Five impenetrable particles of unequal masses

Point particles of masses 4, 3, 2, 4 and 4 keep that order in a hard box of length 1. H = −Σ(1/mᵢ)∂ᵢ², and ψ vanishes at every contact, so this is a billiard in a 5-simplex. Bound its ground energy E, in units of π².

Bounds are rounded outwards (lower ones down, upper ones up). Percentages come from the printed bounds.

Equal masses m are free fermions with E = 55/m, and adding mass lowers E, so 55/4 ≤ E ≤ 55/2.

Let s₀, …, s₅ be the gaps. Their product φ is positive, and its local energy Hφ/φ, whose minimum is a lower bound (Barta), is 1/(2s₀s₁) + 2/(3s₁s₂) + 1/(s₂s₃) + 1/(2s₃s₄) + 1/(2s₄s₅). Apply AM–GM with the weights (7, 5, 8, 4, 7)/31. The resulting monomial is least at s = (7, 12, 13, 12, 11, 7)/62, so π²E ≥ 8×31³/(7¹⁴·11¹¹·12²⁴·13¹³·15⁵·16¹²·28¹⁴)^(1/31), or E ≥ 10.46.

Dropping the kinetic energy of every (k + 1)-th particle turns it into a wall that may stand anywhere. A block between walls costs e/length², and by Hölder the blocks together cost at least (Σ∛e)³. Unequal blocks are triangles and tetrahedra, certified by finite elements. Their e and all cube roots are rounded down.

k | frozen particles | blocks' masses and e | cost
1 | 1, 3, 5 | (3) 1/3; (4) 1/4 | (0.693 + 0.629)³ ≥ 2.310
1 | 2, 4 | (4) 1/4; (2) 1/2; (4) 1/4 | (0.629 + 0.793 + 0.629)³ ≥ 8.627
2 | 1, 4 | (3, 2) 2.062; (4) 1/4 | (1.272 + 0.629)³ ≥ 6.869
2 | 2, 5 | (4) 1/4; (2, 4) 1.821 | (0.629 + 1.221)³ ≥ 6.331
2 | 3 | (4, 3) 1.450; (4, 4) 5/4 | (1.131 + 1.077)³ ≥ 10.76
3 | 1, 5 | (3, 2, 4) 4.873 | (1.695)³ ≥ 4.869
3 | 2 | (4) 1/4; (2, 4, 4) 4.581 | (0.629 + 1.660)³ ≥ 11.99
3 | 3 | (4, 3) 1.450; (4, 4) 5/4 | (1.131 + 1.077)³ ≥ 10.76
3 | 4 | (4, 3, 2) 4.953; (4) 1/4 | (1.704 + 0.629)³ ≥ 12.69

Each particle moves in k of its k + 1 rows, so E ≥ 2.310 + 8.627 ≥ 10.93, E ≥ (6.869 + 6.331 + 10.76)/2 ≥ 11.98 and E ≥ (4.869 + 11.99 + 10.76 + 12.69)/3 ≥ 13.43. From above, try Πsᵃ, with a power a for each gap.

gap | adjacent Σ1/m | a | Σ(1/m)/(2a − 1) | mean s
s₀ | 1/4 | 5/4 | 1/6 | 3.5/24 = 0.146
s₁ | 1/4 + 1/3 = 7/12 | 3/2 | 7/24 | 4/24 = 0.167
s₂ | 1/3 + 1/2 = 5/6 | 7/4 | 1/3 | 4.5/24 = 0.188
s₃ | 1/2 + 1/4 = 3/4 | 7/4 | 3/10 | 4.5/24 = 0.188
s₄ | 1/4 + 1/4 = 1/2 | 3/2 | 1/4 | 4/24 = 0.167
s₅ | 1/4 | 5/4 | 1/6 | 3.5/24 = 0.146

With Σ(2a + 1) = 24 and the fourth column's sum, Dirichlet's integral gives π²E ≤ 23×22×(181/120)/4. A polynomial factor improves on it:

degree | terms | E ≤ | excess over 13.75 | time
0 | 1 | 19.34 | 41% | 5 ms
1 | 6 | 19.07 | 39% | 5 ms
2 | 21 | 17.96 | 31% | 6 ms
3 | 56 | 17.58 | 28% | 10 ms

So 13.75 ≤ E ≤ 17.58, where the lower bound is the equal-mass one, which no later step beats. The last trial state has the mean gaps (0.133, 0.176, 0.199, 0.193, 0.167, 0.132).